34 particles with the Coulomb repulsion 1/r in a periodic 2D cell

34 identical classical particles lie in a periodic cell of area 34, which is a √3 : 2 rectangle. They and their images interact by v(r) = 1/r, in a uniform neutralizing background. Enclose e₀, the least value of the energy per particle e.

Bounds, including those on the frustration, are rounded outwards (lower ones down, upper ones up) after allowing for numerical error, which can move even a round value. Gaps come from the printed bounds.

The edges are 5.426, 6.266, and the wave exp(2πik·x) with indices (n₁ n₂) has k² = q/117.779, where q = 4n₁² + 3n₂². Take Ewald's split v = s + w with s = erfc(√π r)/r, and let a hat denote the Fourier transform. Then e = b + ½ Σ s(r) + ½ Σ m ŵ(k). The first sum is over a particle's partners and images, averaged over particles, and the second over k ≠ 0, with m = |Σ exp(2πik·x)|²/1156. The constant is b = [−ŝ(0) − w(0)]/2 = −2. Both sums are nonnegative, so e₀ ≥ −2.0001.

A Bravais lattice fits if its reciprocal basis has integer indices with determinant ±34. The best found are:
basis | q | first three r (partners) | ½ Σ s | ½ Σ m ŵ | e, at most
(2 6) (4 −5) | 124, 139 | 1.026 (2), 1.086 (2), 1.117 (2) | 0.020384 | 0.020384 | −1.95923
(1 6) (5 −4) | 112, 148 | 0.975 (2), 1.121 (2), 1.151 (2) | 0.022715 | 0.022715 | −1.95457
(3 5) (5 −3) | 111, 127 | 0.971 (2), 1.038 (2), 1.329 (2) | 0.025064 | 0.025064 | −1.94987
(5 2) (2 −6) | 112, 124 | 0.975 (2), 1.026 (2), 1.391 (2) | 0.025302 | 0.025302 | −1.9493
None of 304 numerical descents beats the first.

Following Delsarte and Yudin, move a function g(x) = Σ g_k cos(2πk·x)/34 from the first sum to the second. Both stay nonnegative if g lies below s summed over images and g_k ≥ −ŵ(k), and the bound rises by [g₀ − g(0)]/2. Linear programs find g, and Taylor bounds on boxes prove the inequality. Gaps are relative to the 0.0408 between b and the upper bound. Unused waves have g_k = 0, so their ½ Σ m ŵ is dropped, which is listed for the best trial on the same scale. The relaxed (dual) optimum can give an unused wave an impossible m ≤ −0.002, and the first with k² < 5.5 is named.
q up to | waves | lower bound | gap | dropped | violated | seconds
39 | 36 | −1.9962 | 91% | 50% | m(2 3) = −0.67 | 0.1
79 | 74 | −1.9837 | 60% | 50% | m(3 4) = −0.65 | 0.2
127 | 118 | −1.9782 | 46% | 26% | m(2 7) = −0.091 | 0.4
259 | 242 | −1.96029 | 2.6% | under 0.1% | m(8 2) = −0.16 | 0.6
388 | 352 | −1.95975 | 1.3% | under 0.1% | m(9 5) = −0.020 | 1.2
592 | 544 | −1.95972 | 1.2% | under 0.1% | m(12 3) = −0.0094 | 1.7
So −1.95972 ≤ e₀ ≤ −1.95923.

Some waves of the best certificate, with m averaged over those related by symmetry (uncertified; 0 means zero within the solvers' tolerance):
indices | number | q | k | ŵ | ŵ + g_k | m, relaxed | m, trial
(0 1) | 2 | 3 | 0.160 | 4.32 | 4.33 | 0 | 0
(1 0) | 2 | 4 | 0.184 | 3.50 | 3.51 | 0 | 0
(1 1) | 4 | 7 | 0.244 | 2.22 | 2.22 | 0 | 0
(5 0) | 2 | 100 | 0.921 | 0.0227 | 0.0032 | 0 | 0
(5 1) | 4 | 103 | 0.935 | 0.0204 | 0.0029 | 0 | 0
(0 6) | 2 | 108 | 0.958 | 0.0171 | 0.00034 | 0 | 0
(3 5) | 4 | 111 | 0.971 | 0.0154 | 0.00038 | 0 | 0
(1 6) | 4 | 112 | 0.975 | 0.0149 | 0.00032 | 0 | 0
(4 4) | 4 | 112 | 0.975 | 0.0149 | 0 | 0.0019 | 0
(5 2) | 4 | 112 | 0.975 | 0.0149 | 0 | 0.0059 | 0
(2 6) | 4 | 124 | 1.026 | 0.00986 | 0 | 0.30 | 0.50
(5 3) | 4 | 127 | 1.038 | 0.00890 | 0 | 0.28 | 0
(4 5) | 4 | 139 | 1.086 | 0.00595 | 0 | 0.24 | 0.50
(3 6) | 4 | 144 | 1.106 | 0.00504 | 0 | 0.017 | 0
(6 0) | 2 | 144 | 1.106 | 0.00504 | 0 | 0.065 | 0
(0 7) | 2 | 147 | 1.117 | 0.00457 | 0 | 0.33 | 0
(6 1) | 4 | 147 | 1.117 | 0.00457 | 0 | 0.23 | 0.50
(5 4) | 4 | 148 | 1.121 | 0.00442 | 0 | 0.19 | 0
(1 7) | 4 | 151 | 1.132 | 0.00401 | 0 | 0.059 | 0
(6 2) | 4 | 156 | 1.151 | 0.00340 | 0.00098 | 0 | 0
Over all waves, and from unrounded values, the trial's ½ Σ (ŵ + g_k) m is under 1% of the gap, and its pairs' s − g is the rest.

The infinite triangular crystal has e = −1.960516. This cell provably frustrates it, by between 0.00079 and 0.0013 per particle.